Bounds from concavity in the Hubbard model on a chain with four-rings, pentagons and four sites per cell at n = 3/2

Spin-½ electrons move on an infinite one-dimensional lattice with sites A, B, C and D in each cell. Each cell's bonds, with the far end's cell offset in brackets, are of four types:
  α: A–C, A–D
  β: B–C, B–D
  γ: A–A(1)
  δ: B–C(1), D–B(1)
Coordination numbers are 4 for A and B, and 3 for C and D.

  H = −Σ_bonds t T_ij + Σ_sites U d_i,

with T_ij = Σ_σ (c†_iσ c_jσ + h.c.), n_i = n_i↑ + n_i↓ and d_i = n_i↑ n_i↓. Here t = 1 and U = 6. There are n = 3/2 electrons per site, or 6 per cell, and e is the ground-state energy per site. What do energy bounds at other values of U prove about w = ⟨∂H/∂U⟩ per site, in any ground state at U = 6?

Bounds on e and w are rounded outwards (lower ones down, upper ones up), and a tiny safety margin can shift even round values. Gaps come from the printed numbers.

Here w = 0.25⟨d_i on A⟩ + 0.25⟨d_i on B⟩ + 0.5⟨d_i on C and D⟩, averaged over equivalent terms. The ground state at U = 6 is a trial state at any other U, so e(U) ≤ e(6) + (U − 6)w. A lower bound at a larger U therefore limits w from below, and one at a smaller U from above.

Lower bounds come from Anderson's argument. In a symmetry-averaged state equivalent terms have equal means, so one cell of H − μ Σ n_i has the same mean as any cluster operator h with the same total coefficient for each type of term. That mean is at least the lowest level of h over all particle numbers, or the sum of these if several clusters share h. The equivalent sites are C ~ D. The coefficients are optimized on the sites A0 B0 D0 B1 (I) and A0 C0 D0 A1 (II), and then on A0 B0 C0 D0 A1 B1 C1 D1, there with T_ij and S_i·S_j allowed on further pairs (S_i the spin at i), in 4 s a point. Sites are named by position, so B1 is site B of cell 1. Upper bounds are from matrix-product states of bond dimension up to 56. The gap between the two is given relative to the energy that the upper bound gains over uncorrelated sites, filled at random so as to minimize just the on-site terms.

At U = 6, with sites numbered from 1 as listed, the coefficients on four sites, at μ = 7, round to
  h on I = −1.03 T_13 − 2 T_23 − 2 T_34 + 1.06 d_1 + 3 d_2 + 3 d_4 + 10.58 d_3 − 0.97 n_1 − 3.5 n_2 − 3.5 n_4 − 12.78 n_3.
  h on II = −0.97(T_12 + T_13)/2 − T_14 + 3.61 d_1 + 1.33 d_4 + 1.42(d_2 + d_3)/2 − 4.43 n_1 − 1.6 n_4 − 1.22(n_2 + n_3)/2.
With 0, 1, 2, … electrons the lowest levels are about 0.00, −13.65, −20.55, −23.72, −25.44, −26.37, −26.630, −25.69, −23.86 on I; 0.00, −4.85, −7.60, −8.44, −9.02, −9.394, −9.405, −8.94, −8.14 on II. The proved minima give e ≥ [−26.6299 − 9.4054 + 7 × 6]/4 ≥ 1.491.

At U = 12, the coefficients on four sites, at μ = 12.61, round to
  h on I = −1.02 T_13 − 2 T_23 − 2 T_34 + 2.47 d_1 + 6 d_2 + 6 d_4 + 20.75 d_3 − 2.36 n_1 − 6.3 n_2 − 6.31 n_4 − 22.19 n_3.
  h on II = −0.98(T_12 + T_13)/2 − T_14 + 6.89 d_1 + 2.64 d_4 + 3.25(d_2 + d_3)/2 − 7.44 n_1 − 2.81 n_4 − 3.03(n_2 + n_3)/2.
The levels are about 0.00, −22.73, −31.45, −37.29, −40.00, −41.84, −42.146, −41.32, −39.10 on I; 0.00, −7.72, −11.31, −12.97, −14.44, −15.096, −15.133, −14.72, −13.78 on II. The proved minima give e ≥ [−42.1456 − 15.1335 + 12.61 × 6]/4 ≥ 4.595.

The table's other lower bounds, including all those on 8 sites, come from separate certificates that are not shown. Unless stated otherwise, what follows uses the better lower bound in each row.
U | lower bound, 4 sites | lower bound, 8 sites | upper bound | uncorrelated sites | gap
0 | −1.751 | −1.442 | – | – | –
1.5 | −0.917 | −0.598 | – | – | –
3 | −0.102 | 0.224 | 0.361 | 1.500 | 12%
4.5 | 0.699 | 1.027 | – | – | –
6 | 1.491 | 1.816 | 1.940 | 3.000 | 12%
9 | 3.052 | 3.367 | – | – | –
12 | 4.595 | 4.898 | 5.013 | 6.000 | 12%
18 | 7.650 | 7.932 | – | – | –
24 | 10.683 | 10.950 | – | – | –

The chords from U = 6 are:
  to 0: w ≤ (1.940 + 1.442)/6 ≤ 0.564
  to 1.5: w ≤ (1.940 + 0.598)/4.5 ≤ 0.564
  to 3: w ≤ (1.940 − 0.224)/3 ≤ 0.572
  to 4.5: w ≤ (1.940 − 1.027)/1.5 ≤ 0.609
  to 9: w ≥ (3.367 − 1.940)/3 ≥ 0.475
  to 12: w ≥ (4.898 − 1.940)/6 ≥ 0.493
  to 18: w ≥ (7.932 − 1.940)/12 ≥ 0.499
  to 24: w ≥ (10.950 − 1.940)/18 ≥ 0.500
So 0.500 ≤ w ≤ 0.564, from U = 24 and 0. The trial state has 0.519 (uncertified). With four sites the range is 0.485 to 0.616. The short chord to 9 is not the best, and over so small a step the gap 0.124 amounts to 0.041 in w.

At U = 3 the best chords go to 18 and 0: w ≥ (7.932 − 0.361)/15 ≥ 0.504 and w ≤ (0.361 + 1.442)/3 ≤ 0.601, against 0.535 in the trial state.
At U = 12 the best chords go to 24 and 4.5: w ≥ (10.950 − 5.013)/12 ≥ 0.494 and w ≤ (5.013 − 1.027)/7.5 ≤ 0.532, against 0.508 in the trial state.
These two ranges overlap, so they do not prove that w changes at all. Concavity also fills in the table: e(7.5) is at least the average of 1.816 and 3.367, so at least 2.591, and at most 1.940 + 1.5 × (0.564) ≤ 2.786.